Weighted Anderson clusters for the spin-(½, ½, 3/2) Heisenberg trimerized chain

Each cell n ∈ ℤ has spins aₙ, bₙ and cₙ of lengths ½, ½ and 3/2 (ħ = 1), and

H = Σₙ [aₙ·bₙ + bₙ·cₙ + 0.25 cₙ·aₙ₊₁].

Bound the ground-state energy per cell, e, by sharing each coupling among its copies in a finite cluster, equally and then optimally.

Gaps and percentage ranges come from the printed, rounded bounds, and the ranges are rounded outwards (lower ends down, upper ends up).

If the translates of K add up to H, then e is at least K's lowest level. All bounds are verified and rounded outwards. On the consecutive sites c₁, a₂, b₂, c₂ (written c₁…c₂), equal shares give

K = a₂·b₂ + b₂·c₂ + (1/4) c₁·a₂.

For total spin 0, with c₁ + a₂ of length 1 or 2, the matrix is [[−27/16, √15/8], [√15/8, 9/16]]. The sectors of K begin at −(9 + 8√6)/16 ≈ −1.7872 for total spin 0 (2 multiplets), −1.749 for 1 (4), −1.657 for 2 (4), −1.336 for 3 (3) and 1.1875 for 4 (1). So e ≥ −1.788.

On a₁…b₂, equal shares give

K = (1/2) (a₁·b₁ + a₂·b₂) + b₁·c₁ + (1/4) c₁·a₂.

The sectors of K begin at −1.634 for total spin ½ (4 multiplets), −1.8251 for 3/2 (6), −1.063 for 5/2 (4) and 1.1875 for 7/2 (1). So e ≥ −1.826.

The lowest multiplet has ⟨a₁·b₁⟩ = −0.25 and ⟨a₂·b₂⟩ = −0.57. To first order, moving part of a positive coupling to a copy with a higher mean raises the level. Optimizing and rounding gives

K = 0.8 a₁·b₁ + 0.2 a₂·b₂ + b₁·c₁ + 0.25 c₁·a₂.

The sectors of K begin at −1.681 for total spin ½, −1.771 for 3/2, −1.219 for 5/2 and 1.1875 for 7/2. So e ≥ −1.771.

Matrix-product states of bond dimension χ give e ≤ −1.712 (χ = 2), −1.731 (χ = 4), −1.7393 (χ = 8), −1.7404 (χ = 16) and −1.7406 (χ = 32 to 48). For 10 of the 21 clusters tried, picked by their results, the table has the lower bound with equal shares, that level's total spin, and the bound with optimized shares. A gap is the distance to −1.7406 as a fraction of |e| ≈ 1.7406.

cluster | spins | states | equal shares | total spin | gap | optimized | gap | time
c₁…c₂ | 4 | 64 | −1.788 | 0 | 2.7% | −1.788 | 2.7% | 0.01 s
c₁…a₃ | 5 | 128 | −1.778 | ½ | 2.1% | −1.771 | 1.7% | 0.02 s
a₁…c₂ | 6 | 256 | −1.777 | 0 | 2.1% | −1.771 | 1.7% | 0.05 s
a₁…a₃ | 7 | 512 | −1.777 | ½ | 2.1% | −1.762 | 1.2% | 0.07 s
b₁…b₃ | 7 | 512 | −1.910 | ½ | 9.7% | −1.765 | 1.4% | 0.08 s
c₁…c₃ | 7 | 1024 | −1.752 | 3/2 | 0.65% | −1.751 | 0.60% | 0.09 s
b₁…c₃ | 8 | 2048 | −1.788 | 1 | 2.7% | −1.7503 | 0.56% | 0.2 s
a₁…c₃ | 9 | 4096 | −1.754 | 3/2 | 0.77% | −1.7479 | 0.42% | 0.3 s
a₁…a₄ | 10 | 8192 | −1.763 | 1 | 1.3% | −1.7476 | 0.40% | 0.7 s
a₁…b₄ | 11 | 16384 | −1.798 | 3/2 | 3.3% | −1.7470 | 0.37% | 2 s

So −1.7470 ≤ e ≤ −1.7406. The lower bound comes from the row a₁…b₄, by a separate certificate that is not printed. The cluster b₁…b₃, which cuts a₁·b₁ on the left and b₃·c₃ on the right, leaves an optimized gap of 0.0244, which is 2.3 times the 0.0104 of c₁…c₃, which cuts b₁·c₁ on the left and c₃·a₄ on the right. On b₁…c₃ optimizing gains 0.0377. With the rest kept equal, reweighting aₙ·bₙ and bₙ·cₙ alone recovers 99% of the unrounded gain; cₙ·aₙ₊₁ alone, under 0.1% (separate gains need not add up).

On a₁…b₄, the rounded shares below, listed from left to right, prove e ≥ −1.7472. This cluster's −1.7470 in the table above uses the shares before rounding. At the optimum, some state of the lowest level gives all copies of a term one mean. The means are uncertified.

term | copies' means at equal shares | new shares | common mean at the optimum | trial state
aₙ·bₙ | −0.31, −0.25, −0.25, −0.66 | 0.08, 0.5, 0.41, 0.01 | −0.313 | −0.309
bₙ·cₙ | −1.17, −1.20, −1.20 | 0.11, 0.51, 0.38 | −1.161 | −1.161
cₙ·aₙ₊₁ | −1.13, −1.14, −0.59 | 0.11, 0.12, 0.02 | −1.093 | −1.083

The classical energy is −1.1875, so fluctuations deepen it by 46.5 to 47.2%. Linear spin-wave theory gives −1.7186, above [−1.7470, −1.7406].

With coupling J on cₙ·aₙ₊₁, the cluster a₁…b₂ has these rounded best shares. The upper bounds use χ ≤ 16.

J | equal-share bound | shares of aₙ·bₙ | e ≥ | e ≤
0.125 | −1.746 | 0.9, 0.1 | −1.632 | −1.610
0.375 | −1.940 | 0.75, 0.25 | −1.915 | −1.879
0.5 | −2.072 | 0.7, 0.3 | −2.061 | −2.023
0.75 | −2.359 | 0.58, 0.42 | −2.357 | −2.318